From DQG towards DQG+T1+T2, one inequality at a time: triplet OF⁺ at 1.5 Å, (8e, 6o)

The bond is stretched from 1.21 to 1.5 Å. H is the Coulomb Hamiltonian of 8 electrons in the 6 natural orbitals of a ³A₂ CASSCF/cc-pVDZ solution, with 4 inner orbitals (4 a₁) kept full. This finite model is defined by its integrals in double precision, and its lower bounds say nothing about the continuum.

Orbitals (C2v labels; main atomic weights):
1 (b₁), 2 (b₂): F 2pπ
3 (a₁): σ; F 2p 51%, O 2p 47%
4 (b₁), 5 (b₂): O 2pπ
6 (a₁): σ*; F 2p 46%, O 2p 46%

The determinant Φ with occupations |222110⟩ and unpaired spins up lies at −173.6109 hartree. E is H's lowest triplet eigenvalue, in millihartree (mEh) from there, and −E will be called the correlation energy. Starting from the DQG lower bound, how much does each short violated inequality of type T1 or T2 buy?

Energy bounds are rounded outwards (lower ones down, upper ones up). The gaps and percentages that follow come from the printed numbers.

⟨H⟩ is linear in the one- and two-electron density matrices (the moments), so its minimum under conditions that every state obeys is a lower bound, here certified in interval arithmetic. The minimizing moments are called the optimum. With annihilators a, occupations n = a†a and their total N, ⟨B†B⟩ ≥ 0 for any linear combination B of monomials aa (D), a†a† (Q) or a†a (G). For aaa (T1) or a†aa (T2), the three-electron terms cancel in ⟨B†B + BB†⟩ ≥ 0. With S_z = S = 1, the sum rules are ⟨X(N↑ − 5)⟩ = ⟨X(N↓ − 3)⟩ = ⟨XS₊⟩ = 0 for X = 1 or a†a.

Full CI (28 ³A₂ functions) gives a state Ψ with the leading weights |222110⟩ 0.878, |220112⟩ 0.049, |221111⟩ 0.020, |121211⟩ 0.020, |211121⟩ 0.020, |112220⟩ 0.0032 and occupations 1.970, 1.970, 1.832, 1.028, 1.028, 0.172. Ψ proves E ≤ −137.67 and is numerically exact, so a lower bound's gap to that is its own slack. DQG gives E ≥ −146.10, a gap of 6.1% of the correlation energy, and DQG+T1+T2 gives E ≥ −139.88 (1.6%, in 1.7 s). Each step below finds a few monomials that expose a violation in the last optimum, imposes the condition on all their combinations (a small block of its matrix), and minimizes again. Progress is given as a share of the way from DQG to DQG+T1+T2. Moments are uncertified, and those of the DQG optimum include the occupations 1.956, 1.956, 1.812, 1.041, 1.041, 0.194.

Step 1. The optimum violates T1 on orbitals 1, 2 [F 2pπ] and 4, 5 [O 2pπ]. Take B₁ = a₅↑a₂↓a₁↓, B₂ = a₅↓a₅↑a₁↓ and B₃ = a₅↓a₅↑a₄↓ (braces are anticommutators).
rounded mean of | Ψ | DQG
{B₁†, B₁} = n₁↓n₂↓n₅↑ + (1−n₁↓)(1−n₂↓)(1−n₅↑) = 1 − n₁↓ − n₂↓ − n₅↑ + n₁↓n₂↓ + n₁↓n₅↑ + n₂↓n₅↑ | 0.9441 | 0.9203
{B₂†, B₂} = n₁↓n₅↑n₅↓ + (1−n₁↓)(1−n₅↑)(1−n₅↓) | 0.0228 | 0.0347
{B₃†, B₃} = n₄↓n₅↑n₅↓ + (1−n₄↓)(1−n₅↑)(1−n₅↓) | 0.0052 | 0.0062
{B₁†, B₂} = −[n₁↓n₅↑ − (1−n₁↓)(1−n₅↑)]a†₂↓a₅↓ = (1 − n₁↓ − n₅↑)a†₂↓a₅↓ | 0.0094 | 0.0379
{B₁†, B₃} = −[n₅↑ + (1−n₅↑)]a†₁↓a†₂↓a₅↓a₄↓ = −a†₁↓a†₂↓a₅↓a₄↓ | 0.0534 | 0.0608
{B₂†, B₃} = [n₅↑n₅↓ − (1−n₅↑)(1−n₅↓)]a†₁↓a₄↓ = −(1 − n₅↑ − n₅↓)a†₁↓a₄↓ | 0.0072 | 0.0132
For B = B₁ + 4B₂ − 14B₃, the last column gives ⟨B†B + BB†⟩ = 0.9203 + 16×0.0347 + 196×0.0062 + 8×0.0379 − 28×0.0608 − 112×0.0132 = −0.1869, against 0.1017 in Ψ. Then E ≥ −146.07, up by 0.03, and 0.5% of the way.

Step 2. The optimum violates T2 on orbitals 1, 2 [F 2pπ] and 4, 5 [O 2pπ]. Take B₁ = a†₅↓a₄↑a₁↓, B₂ = a†₂↓a₄↑a₁↓ and B₃ = a†₂↓a₄↓a₄↑.
rounded mean of | Ψ | after step 1
{B₁†, B₁} = n₁↓n₄↑(1−n₅↓) + (1−n₁↓)(1−n₄↑)n₅↓ = n₅↓ + n₁↓n₄↑ − n₁↓n₅↓ − n₄↑n₅↓ | 0.9393 | 0.9156
{B₂†, B₂} = n₁↓(1−n₂↓)n₄↑ + (1−n₁↓)n₂↓(1−n₄↑) | 0.0230 | 0.0331
{B₃†, B₃} = (1−n₂↓)n₄↑n₄↓ + n₂↓(1−n₄↑)(1−n₄↓) | 0.0053 | 0.0068
{B₁†, B₂} = −[n₁↓n₄↑ − (1−n₁↓)(1−n₄↑)]a†₂↓a₅↓ = (1 − n₁↓ − n₄↑)a†₂↓a₅↓ | 0.0096 | 0.0380
{B₁†, B₃} = [n₄↑ + (1−n₄↑)]a†₁↓a†₂↓a₅↓a₄↓ = a†₁↓a†₂↓a₅↓a₄↓ | −0.0534 | −0.0605
{B₂†, B₃} = −[(1−n₂↓)n₄↑ − n₂↓(1−n₄↑)]a†₁↓a₄↓ = (n₂↓ − n₄↑)a†₁↓a₄↓ | −0.0073 | −0.0138
For B = B₁ + 5B₂ + 14B₃, the last column gives ⟨B†B + BB†⟩ = 0.9156 + 25×0.0331 + 196×0.0068 + 10×0.0380 − 28×0.0605 − 140×0.0138 = −0.1701, against 0.1319 in Ψ. Then E ≥ −146.06, up by 0.01, and 0.6% of the way.

Step 3. The optimum violates T1 on orbitals 1, 2 [F 2pπ] and 4, 5 [O 2pπ]. Take B₁ = a₄↑a₂↓a₁↓, B₂ = a₄↓a₄↑a₂↓ and B₃ = a₅↓a₄↓a₄↑.
rounded mean of | Ψ | after step 2
{B₁†, B₁} = n₁↓n₂↓n₄↑ + (1−n₁↓)(1−n₂↓)(1−n₄↑) = 1 − n₁↓ − n₂↓ − n₄↑ + n₁↓n₂↓ + n₁↓n₄↑ + n₂↓n₄↑ | 0.9441 | 0.9196
{B₂†, B₂} = n₂↓n₄↑n₄↓ + (1−n₂↓)(1−n₄↑)(1−n₄↓) | 0.0228 | 0.0335
{B₃†, B₃} = n₄↑n₄↓n₅↓ + (1−n₄↑)(1−n₄↓)(1−n₅↓) | 0.0052 | 0.0069
{B₁†, B₂} = [n₂↓n₄↑ − (1−n₂↓)(1−n₄↑)]a†₁↓a₄↓ = −(1 − n₂↓ − n₄↑)a†₁↓a₄↓ | −0.0094 | −0.0381
{B₁†, B₃} = [n₄↑ + (1−n₄↑)]a†₁↓a†₂↓a₅↓a₄↓ = a†₁↓a†₂↓a₅↓a₄↓ | −0.0534 | −0.0605
{B₂†, B₃} = [n₄↑n₄↓ − (1−n₄↑)(1−n₄↓)]a†₂↓a₅↓ = −(1 − n₄↑ − n₄↓)a†₂↓a₅↓ | 0.0072 | 0.0137
For B = B₁ − 5B₂ + 15B₃, the last column gives ⟨B†B + BB†⟩ = 0.9196 + 25×0.0335 + 225×0.0069 + 10×0.0381 − 30×0.0605 − 150×0.0137 = −0.1794, against 0.0961 in Ψ. Then E ≥ −146.05, up by 0.01, and 0.8% of the way.

Step 4. The optimum violates T2 on orbitals 1 [F 2pπ], 3 [σ], 4, 5 [O 2pπ] and 6 [σ*]. Take B₁ = a†₅↑a₄↓a₃↓, B₂ = a†₅↑a₆↓a₁↓ and B₃ = a†₅↑a₃↓a₁↓.
rounded mean of | Ψ | after step 3
{B₁†, B₁} = n₃↓n₄↓(1−n₅↑) + (1−n₃↓)(1−n₄↓)n₅↑ = n₅↑ + n₃↓n₄↓ − n₃↓n₅↑ − n₄↓n₅↑ | 0.06092 | 0.06775
{B₂†, B₂} = n₁↓(1−n₅↑)n₆↓ + (1−n₁↓)n₅↑(1−n₆↓) | 0.01771 | 0.02559
{B₃†, B₃} = n₁↓n₃↓(1−n₅↑) + (1−n₁↓)(1−n₃↓)n₅↑ | 0.00968 | 0.01448
{B₁†, B₂} = [(1−n₅↑) + n₅↑]a†₃↓a†₄↓a₆↓a₁↓ = a†₃↓a†₄↓a₆↓a₁↓ | 0.02966 | 0.03659
{B₁†, B₃} = −[n₃↓(1−n₅↑) − (1−n₃↓)n₅↑]a†₄↓a₁↓ = −(n₃↓ − n₅↑)a†₄↓a₁↓ | 0.00716 | 0.00305
{B₂†, B₃} = [n₁↓(1−n₅↑) − (1−n₁↓)n₅↑]a†₆↓a₃↓ = (n₁↓ − n₅↑)a†₆↓a₃↓ | 0.00821 | 0.01142
For B = 2B₁ − 4B₂ + 3B₃, the last column gives ⟨B†B + BB†⟩ = 4×0.06775 + 16×0.02559 + 9×0.01448 − 16×0.03659 + 12×0.00305 − 24×0.01142 = −0.01216, against 0.02848 in Ψ. Then E ≥ −146.04, up by 0.01, and 1.0% of the way.

Step 5. The optimum violates T1 on orbitals 1, 2 [F 2pπ], 3 [σ], 4, 5 [O 2pπ] and 6 [σ*]. Take B₁ = a₆↓a₅↓a₄↓, B₂ = a₃↓a₂↓a₁↓, B₃ = a₆↓a₂↓a₁↓ and B₄ = a₅↓a₃↓a₁↓, with {B₁†, B₂} = 0.
rounded mean of | Ψ | after step 4
{B₁†, B₁} = n₄↓n₅↓n₆↓ + (1−n₄↓)(1−n₅↓)(1−n₆↓) = 1 − n₄↓ − n₅↓ − n₆↓ + n₄↓n₅↓ + n₄↓n₆↓ + n₅↓n₆↓ | 0.8871 | 0.8618
{B₂†, B₂} = n₁↓n₂↓n₃↓ + (1−n₁↓)(1−n₂↓)(1−n₃↓) | 0.8871 | 0.8618
{B₃†, B₃} = n₁↓n₂↓n₆↓ + (1−n₁↓)(1−n₂↓)(1−n₆↓) | 0.0557 | 0.0593
{B₄†, B₄} = n₁↓n₃↓n₅↓ + (1−n₁↓)(1−n₃↓)(1−n₅↓) | 0.0220 | 0.0330
{B₁†, B₃} = [n₆↓ + (1−n₆↓)]a†₄↓a†₅↓a₂↓a₁↓ = a†₄↓a†₅↓a₂↓a₁↓ | −0.0534 | −0.0604
{B₁†, B₄} = −[n₅↓ + (1−n₅↓)]a†₄↓a†₆↓a₃↓a₁↓ = −a†₄↓a†₆↓a₃↓a₁↓ | −0.0747 | −0.0998
{B₂†, B₃} = [n₁↓n₂↓ − (1−n₁↓)(1−n₂↓)]a†₃↓a₆↓ = −(1 − n₁↓ − n₂↓)a†₃↓a₆↓ | −0.0649 | −0.0618
{B₂†, B₄} = −[n₁↓n₃↓ − (1−n₁↓)(1−n₃↓)]a†₂↓a₅↓ = (1 − n₁↓ − n₃↓)a†₂↓a₅↓ | 0.0167 | 0.0412
{B₃†, B₄} = [n₁↓ + (1−n₁↓)]a†₂↓a†₆↓a₅↓a₃↓ = a†₂↓a†₆↓a₅↓a₃↓ | 0.0297 | 0.0366
For B = B₁ − B₂ − 7B₃ + 11B₄, the last column gives ⟨B†B + BB†⟩ = 0.8618 + 0.8618 + 49×0.0593 + 121×0.0330 + 14×0.0604 − 22×0.0998 − 14×0.0618 − 22×0.0412 − 154×0.0366 = −0.1357, against 0.4199 in Ψ. Then E ≥ −146.03, up by 0.01, and 1.1% of the way.

Step 6. The optimum violates T1 on orbitals 1 [F 2pπ], 3 [σ], 4 [O 2pπ] and 6 [σ*]. Take B₁ = a₄↑a₃↓a₁↓, B₂ = a₃↓a₁↓a₁↑ and B₃ = a₆↑a₄↓a₁↓.
rounded mean of | Ψ | after step 5
{B₁†, B₁} = n₁↓n₃↓n₄↑ + (1−n₁↓)(1−n₃↓)(1−n₄↑) = 1 − n₁↓ − n₃↓ − n₄↑ + n₁↓n₃↓ + n₁↓n₄↑ + n₃↓n₄↑ | 0.9005 | 0.8812
{B₂†, B₂} = n₁↑n₁↓n₃↓ + (1−n₁↑)(1−n₁↓)(1−n₃↓) | 0.9005 | 0.8810
{B₃†, B₃} = n₁↓n₄↓n₆↑ + (1−n₁↓)(1−n₄↓)(1−n₆↑) | 0.0056 | 0.0048
{B₁†, B₂} = [n₁↓n₃↓ − (1−n₁↓)(1−n₃↓)]a†₄↑a₁↑ = −(1 − n₁↓ − n₃↓)a†₄↑a₁↑ | 0.0000 | −0.0002
{B₁†, B₃} = [n₁↓ + (1−n₁↓)]a†₃↓a†₄↑a₆↑a₄↓ = a†₃↓a†₄↑a₆↑a₄↓ | −0.0655 | −0.0636
{B₂†, B₃} = −[n₁↓ + (1−n₁↓)]a†₁↑a†₃↓a₆↑a₄↓ = −a†₁↑a†₃↓a₆↑a₄↓ | 0.0253 | 0.0268
For B = 2B₁ − B₂ + 24B₃, the last column gives ⟨B†B + BB†⟩ = 4×0.8812 + 0.8810 + 576×0.0048 + 4×0.0002 − 96×0.0636 − 48×0.0268 = −0.2206, against 0.2257 in Ψ. Then E ≥ −146.02, up by 0.01, and 1.3% of the way.

Step 7. The optimum violates T1 on orbitals 1, 2 [F 2pπ], 3 [σ], 4, 5 [O 2pπ] and 6 [σ*]. Take B₁ = a₆↓a₅↓a₄↓, B₂ = a₃↓a₂↓a₁↓, B₃ = a₆↓a₂↓a₁↓ and B₄ = a₄↓a₃↓a₂↓, with {B₁†, B₂} = 0.
rounded mean of | Ψ | after step 6
{B₁†, B₁} = n₄↓n₅↓n₆↓ + (1−n₄↓)(1−n₅↓)(1−n₆↓) = 1 − n₄↓ − n₅↓ − n₆↓ + n₄↓n₅↓ + n₄↓n₆↓ + n₅↓n₆↓ | 0.8871 | 0.8615
{B₂†, B₂} = n₁↓n₂↓n₃↓ + (1−n₁↓)(1−n₂↓)(1−n₃↓) | 0.8871 | 0.8615
{B₃†, B₃} = n₁↓n₂↓n₆↓ + (1−n₁↓)(1−n₂↓)(1−n₆↓) | 0.0557 | 0.0594
{B₄†, B₄} = n₂↓n₃↓n₄↓ + (1−n₂↓)(1−n₃↓)(1−n₄↓) | 0.0220 | 0.0324
{B₁†, B₃} = [n₆↓ + (1−n₆↓)]a†₄↓a†₅↓a₂↓a₁↓ = a†₄↓a†₅↓a₂↓a₁↓ | −0.0534 | −0.0603
{B₁†, B₄} = [n₄↓ + (1−n₄↓)]a†₅↓a†₆↓a₃↓a₂↓ = a†₅↓a†₆↓a₃↓a₂↓ | 0.0747 | 0.1000
{B₂†, B₃} = [n₁↓n₂↓ − (1−n₁↓)(1−n₂↓)]a†₃↓a₆↓ = −(1 − n₁↓ − n₂↓)a†₃↓a₆↓ | −0.0649 | −0.0618
{B₂†, B₄} = [n₂↓n₃↓ − (1−n₂↓)(1−n₃↓)]a†₁↓a₄↓ = −(1 − n₂↓ − n₃↓)a†₁↓a₄↓ | −0.0167 | −0.0416
{B₃†, B₄} = −[n₂↓ + (1−n₂↓)]a†₁↓a†₆↓a₄↓a₃↓ = −a†₁↓a†₆↓a₄↓a₃↓ | −0.0297 | −0.0364
For B = B₁ − B₂ − 6B₃ − 10B₄, the last column gives ⟨B†B + BB†⟩ = 0.8615 + 0.8615 + 36×0.0594 + 100×0.0324 + 12×0.0603 − 20×0.1000 − 12×0.0618 − 20×0.0416 − 120×0.0364 = −0.1166, against 0.4494 in Ψ. Then E ≥ −145.98, up by 0.04, and 1.9% of the way.

Step 8. The optimum violates T2 on orbitals 1, 2 [F 2pπ] and 4, 5 [O 2pπ]. Take B₁ = a†₄↓a₅↑a₂↓, B₂ = a†₁↓a₅↑a₂↓ and B₃ = a†₁↓a₅↓a₅↑.
rounded mean of | Ψ | after step 7
{B₁†, B₁} = n₂↓(1−n₄↓)n₅↑ + (1−n₂↓)n₄↓(1−n₅↑) = n₄↓ − n₂↓n₄↓ + n₂↓n₅↑ − n₄↓n₅↑ | 0.9393 | 0.9154
{B₂†, B₂} = (1−n₁↓)n₂↓n₅↑ + n₁↓(1−n₂↓)(1−n₅↑) | 0.0230 | 0.0337
{B₃†, B₃} = (1−n₁↓)n₅↑n₅↓ + n₁↓(1−n₅↑)(1−n₅↓) | 0.0053 | 0.0067
{B₁†, B₂} = −[n₂↓n₅↑ − (1−n₂↓)(1−n₅↑)]a†₁↓a₄↓ = (1 − n₂↓ − n₅↑)a†₁↓a₄↓ | 0.0096 | 0.0357
{B₁†, B₃} = [n₅↑ + (1−n₅↑)]a†₁↓a†₂↓a₅↓a₄↓ = a†₁↓a†₂↓a₅↓a₄↓ | −0.0534 | −0.0605
{B₂†, B₃} = −[(1−n₁↓)n₅↑ − n₁↓(1−n₅↑)]a†₂↓a₅↓ = (n₁↓ − n₅↑)a†₂↓a₅↓ | −0.0073 | −0.0130
For B = B₁ + 5B₂ + 15B₃, the last column gives ⟨B†B + BB†⟩ = 0.9154 + 25×0.0337 + 225×0.0067 + 10×0.0357 − 30×0.0605 − 150×0.0130 = −0.1426, against 0.1058 in Ψ. Then E ≥ −145.96, up by 0.02, and 2.3% of the way.

Some later steps, taken in the same way:
step | type | the block's lowest eigenvalue | E ≥ | of the way | gap over −E
10 | T1 | −0.00052 | −145.93 | 2.7% | 6.0%
15 | T1 | −0.00021 | −145.91 | 3.1% | 6.0%
20 | T1 | −0.00017 | −145.89 | 3.4% | 6.0%
24 | T2 | −0.000049 | −145.89 | 3.4% | 6.0%

At step 10, withdrawing the block of step 1, 2, 3, 4, 5, 6, 7 or 8 would cost under 0.01, 0.06, under 0.01, under 0.01, 0.09, under 0.01, 0.09 or 0.04 mEh. After step 24 the search finds nothing more to add. After step 24, the whole matrices still have an eigenvalue of −0.0029 in T1 and −0.0073 in T2.